Two-electron density-matrix bounds for triplet N₃⁺, (10e, 10o)

The model geometry, chosen for the triplet, is linear, with these bond lengths in Å: N1–N2, N2–N3 1.18. H is the Coulomb Hamiltonian of 10 electrons in the 10 natural orbitals of a ³B₁g CASSCF/STO-3G solution, with 5 inner orbitals (3 ag, 2 b₁u) kept full. This finite model is defined by its integrals in double precision, and its lower bounds say nothing about the continuum.

Orbitals (D2h labels; main atomic weights):
1 (ag): σ(N–N); N1/N3 2p 51%, N2 2s 48%
2 (b₁u): σ(N–N); N1/N3 2p 56%, N2 2p 44%
3 (b₂u), 4 (b₃u): π(N–N); N2 2p 61%, N1/N3 2p 39%
5 (b₂g), 6 (b₃g): nonbonding π; N1/N3 2p 100%
7 (b₂u), 8 (b₃u): π*(N–N); N1/N3 2p 61%, N2 2p 39%
9 (ag): σ*(N–N); N1/N3 2p 47%, N2 2s 44%
10 (b₁u): σ*(N–N); N2 2p 43%, N1/N3 2p 37%

The determinant Φ with occupations |2222110000⟩ and unpaired spins up lies at −160.7518 hartree. E is H's lowest triplet eigenvalue, in millihartree (mEh) from there, and −E will be called the correlation energy. How closely does each positivity condition bound E, and what does it forbid?

Energy bounds are rounded outwards (lower ones down, upper ones up). The gaps and percentages that follow come from the printed numbers, and are rounded down where marked ≥.

⟨H⟩ is linear in the one- and two-electron density matrices (the moments), so its minimum under conditions that every state obeys is a lower bound, here certified in interval arithmetic. The minimizing moments are called the optimum. With annihilators a, occupations n = a†a and their total N, ⟨B†B⟩ ≥ 0 for any linear combination B of monomials aa (D), a†a† (Q) or a†a (G). For aaa (T1) or a†aa (T2), the three-electron terms cancel in ⟨B†B + BB†⟩ ≥ 0. With S_z = S = 1, the sum rules are ⟨X(N↑ − 6)⟩ = ⟨X(N↓ − 4)⟩ = ⟨XS₊⟩ = 0 for X = 1 or a†a. They fix 15 ↑↑, 24 ↑↓ and 6 ↓↓ electron pairs, and 6, 24 and 15 hole pairs. The 1,048 distinct moments fill blocks of these sizes.
operators | Ag | B₁g | B₂g | B₃g | Au | B₁u | B₂u | B₃u
D, Q, ΔS_z = 0 | 18 | 10 | 12 | 12 | 8 | 16 | 12 | 12
D, Q, ΔS_z = ±1 | 4 | 5 | 6 | 6 | 4 | 8 | 6 | 6
G, ΔS_z = 0 | 36 | 20 | 24 | 24 | 16 | 32 | 24 | 24
G, ΔS_z = ±1 | 18 | 10 | 12 | 12 | 8 | 16 | 12 | 12
T1, ΔS_z = ±1/2 | 60 | 54 | 57 | 57 | 54 | 60 | 54 | 54
T1, ΔS_z = ±3/2 | 14 | 18 | 16 | 16 | 18 | 14 | 12 | 12
T2, ΔS_z = ±1/2 | 200 | 162 | 181 | 181 | 162 | 200 | 182 | 182
T2, ΔS_z = ±3/2 | 60 | 54 | 57 | 57 | 54 | 60 | 54 | 54

H couples Φ by V = 171 mEh to a function with occupations |2212111000⟩ that lies Δ = 725 above it, so those two alone reach about Δ/2 − √(V² + Δ²/4) = −38. Full CI (3,748 ³B₁g functions) gives a state Ψ with the leading weights |2222110000⟩ 0.849, |2212111000⟩ 0.032, |2221110100⟩ 0.032, |2211111100⟩ 0.011, |2202112000⟩ 0.0089, |2220110200⟩ 0.0089 and occupations 1.981, 1.974, 1.915, 1.915, 0.993, 0.993, 0.092, 0.092, 0.031, 0.014. Ψ proves E ≤ −229.32 and is numerically exact, so a lower bound's gap to that is its own slack. Among cheaper upper bounds, CISD (125 functions) gives −207, CISDT (673 functions) gives −220.7 and CISDTQ (1,865 functions) gives −228.71, with excitations counted by orbital occupations.

In the ladder, Pauli caps each spin orbital at one electron. An eigenvalue is the least value of a condition's mean square over B with coefficients of norm 1, and the last column has those below −10⁻⁵ of the next two conditions, at each optimum.
conditions | E ≥ | gap | gap over −E | seconds | eigenvalues
D | −8467 | 8237.68 | 3592% | 0.6 | Q −3.9, G −20
D+Pauli | −5906 | 5676.68 | 2475% | 0.6 | Q −1.0, G −7.0
DQ | −1911 | 1681.68 | 733% | 0.5 | G −2.1, T1 −0.47
DG | −264.7 | 35.38 | 15% | 0.9 | Q −0.031, T1 −0.028
DQG | −257.8 | 28.48 | 12% | 1.3 | T1 −0.011, T2 −0.021
DQG+T1 | −243.66 | 14.34 | 6.3% | 2.7 | T2 −0.0047
DQG+T2 | −231.61 | 2.29 | 1.0% | 20 | T1 −0.00001
DQG+T1+T2 | −231.61 | 2.29 | 1.0% | 20 | –

D alone lets orbital 2 [σ(N–N)] hold 4.86 electrons, and Pauli closes 31% of the D gap.

The D+Pauli optimum violates Q, for example on orbital 2 [σ(N–N)]. For B = a†₂↑a†₂↓, B†B = (1−n₂↑)(1−n₂↓) = 1 − n₂↑ − n₂↓ + n₂↑n₂↓ has the mean 0.003 in Ψ, but −0.989 in that optimum. In all, Q closes 70% of the D+Pauli gap. Imposing this inequality alone gives E ≥ −5860, or 1.2% of the gain from Q.

The DQ optimum violates G, for example on orbitals 3 [π(N–N)], 5 [nonbonding π] and 7 [π*(N–N)]. Take B₁ = a†₇↑a₅↓ and B₂ = a†₃↑a₅↓.
rounded mean of | Ψ | DQ
B₁†B₁ = n₅↓(1−n₇↑) = n₅↓ − n₅↓n₇↑ | 0.020 | 0.082
B₂†B₂ = (1−n₃↑)n₅↓ = n₅↓ − n₃↑n₅↓ | 0.001 | 0.054
B₁†B₂ = −n₅↓a†₃↑a₇↑ | −0.002 | 0.326
In the last column the cross term's size exceeds the Cauchy–Schwarz limit √(0.082×0.054) = 0.067. For B = B₁ − B₂, ⟨B†B⟩ = 0.082 + 0.054 − 2×0.326 = −0.516, against 0.025 in Ψ. In all, G closes 98% of the DQ gap. Imposing this 2×2 block alone gives E ≥ −1909, or 0.1% of the gain from G. All of G on these 3 orbitals gives E ≥ −1905, or 0.4% of that gain.

The DG optimum violates Q, for example on orbitals 5, 6 [nonbonding π] and 7, 8 [π*(N–N)]. Take B₁ = a†₇↑a†₈↑ and B₂ = a†₅↑a†₆↑.
rounded mean of | Ψ | DG
B₁†B₁ = (1−n₇↑)(1−n₈↑) = 1 − n₇↑ − n₈↑ + n₇↑n₈↑ | 0.880 | 0.877
B₂†B₂ = (1−n₅↑)(1−n₆↑) = 1 − n₅↑ − n₆↑ + n₅↑n₆↑ | 0.007 | 0.000
B₁†B₂ = a₈↑a₇↑a†₅↑a†₆↑ = a†₅↑a†₆↑a₈↑a₇↑ | −0.064 | −0.091
In the last column B₂ has a mean square of about zero, which by Cauchy–Schwarz leaves no room for such a cross term. For B = B₁ + 6B₂, ⟨B†B⟩ = 0.877 + 36×0.000 − 12×0.091 = −0.215, against 0.364 in Ψ. In all, Q closes 20% of the DG gap. Imposing this 2×2 block alone gives E ≥ −264.4, or 4.3% of the gain from Q. All of Q on these 4 orbitals gives E ≥ −264.2, or 7.2% of that gain.

The DQG optimum violates T1, for example on orbitals 5, 6 [nonbonding π] and 7, 8 [π*(N–N)]. Take B₁ = a₈↑a₇↑a₆↓ and B₂ = a₆↓a₆↑a₅↑ (braces are anticommutators).
rounded mean of | Ψ | DQG
{B₁†, B₁} = n₆↓n₇↑n₈↑ + (1−n₆↓)(1−n₇↑)(1−n₈↑) = 1 − n₆↓ − n₇↑ − n₈↑ + n₆↓n₇↑ + n₆↓n₈↑ + n₇↑n₈↑ | 0.880 | 0.877
{B₂†, B₂} = n₅↑n₆↑n₆↓ + (1−n₅↑)(1−n₆↑)(1−n₆↓) | 0.007 | 0.004
{B₁†, B₂} = [n₆↓ + (1−n₆↓)]a†₇↑a†₈↑a₆↑a₅↑ = a†₇↑a†₈↑a₆↑a₅↑ | −0.064 | −0.082
In the last column the cross term's size exceeds the Cauchy–Schwarz limit √(0.877×0.004) = 0.059. For B = B₁ + 8B₂, ⟨B†B + BB†⟩ = 0.877 + 64×0.004 − 16×0.082 = −0.179, against 0.304 in Ψ. In all, T1 closes 50% of the DQG gap. Imposing this 2×2 block alone gains next to nothing. All of T1 on these 4 orbitals gives E ≥ −257.6, or 1.4% of the gain from T1.

The DQG optimum violates T2, for example on orbitals 3 [π(N–N)], 5, 6 [nonbonding π] and 8 [π*(N–N)]. Take B₁ = a†₆↓a₈↑a₅↓ and B₂ = a†₃↓a₅↓a₅↑.
rounded mean of | Ψ | DQG
{B₁†, B₁} = n₅↓(1−n₆↓)n₈↑ + (1−n₅↓)n₆↓(1−n₈↑) = n₆↓ − n₅↓n₆↓ + n₅↓n₈↑ − n₆↓n₈↑ | 0.0384 | 0.0452
{B₂†, B₂} = (1−n₃↓)n₅↑n₅↓ + n₃↓(1−n₅↑)(1−n₅↓) | 0.0098 | 0.0028
{B₁†, B₂} = −[n₅↓ + (1−n₅↓)]a†₃↓a†₈↑a₆↓a₅↑ = −a†₃↓a†₈↑a₆↓a₅↑ | −0.0140 | −0.0185
In the last column the cross term's size exceeds the Cauchy–Schwarz limit √(0.0452×0.0028) = 0.0112. For B = B₁ + 2B₂, ⟨B†B + BB†⟩ = 0.0452 + 4×0.0028 − 4×0.0185 = −0.0176, against 0.0216 in Ψ. In all, T2 closes 92% of the DQG gap. Imposing this 2×2 block alone gains next to nothing. All of T2 on these 4 orbitals gives E ≥ −257.6, or 0.8% of the gain from T2.

T2 closes 84% of the DQG+T1 gap. Its eigenvalue −0.0047 at that optimum belongs to B = 0.31 n₅↑a₈↑ − 0.27 n₃↓a₈↑ − 0.25 n₄↓a₈↑ − 0.25 a†₅↓a₈↓a₅↑ + 0.23 n₆↑a₈↑ + …

The optima's moments, here and above, are uncertified. In this selection, n with no arrow counts both spins, and S is an orbital's spin.
rounded mean of | Ψ | DQG+T1+T2 | DQG+T1 | DQG | DQ
n₁ | 1.981 | 1.981 | 1.979 | 1.974 | 1.339
n₂ | 1.974 | 1.973 | 1.969 | 1.970 | 1.223
n₃, n₄ | 1.915 | 1.912 | 1.907 | 1.902 | 1.320
n₅, n₆ | 0.993 | 0.993 | 0.991 | 0.992 | 1.008
n₇, n₈ | 0.092 | 0.095 | 0.102 | 0.108 | 0.674
n₉ | 0.031 | 0.032 | 0.036 | 0.036 | 0.826
n₁₀ | 0.014 | 0.014 | 0.015 | 0.018 | 0.607
a†₇↑a†₇↓a₃↓a₃↑ | −0.096 | −0.097 | −0.096 | −0.104 | −0.277
a†₉↑a†₉↓a₂↓a₂↑ | −0.037 | −0.037 | −0.045 | −0.050 | −0.208
a†₁₀↑a†₁₀↓a₂↓a₂↑ | −0.034 | −0.034 | −0.037 | −0.044 | 0.038
S₅·S₆ | 0.233 | 0.232 | 0.228 | 0.224 | 0.084
S₃·S₆ | −0.018 | −0.018 | −0.020 | −0.023 | −0.053

So −231.61 ≤ E ≤ −229.32. CISD provably holds at least 207/257.8 ≥ 80.2% of the correlation energy by DQG, and 207/231.61 ≥ 89.3% by DQG+T1+T2.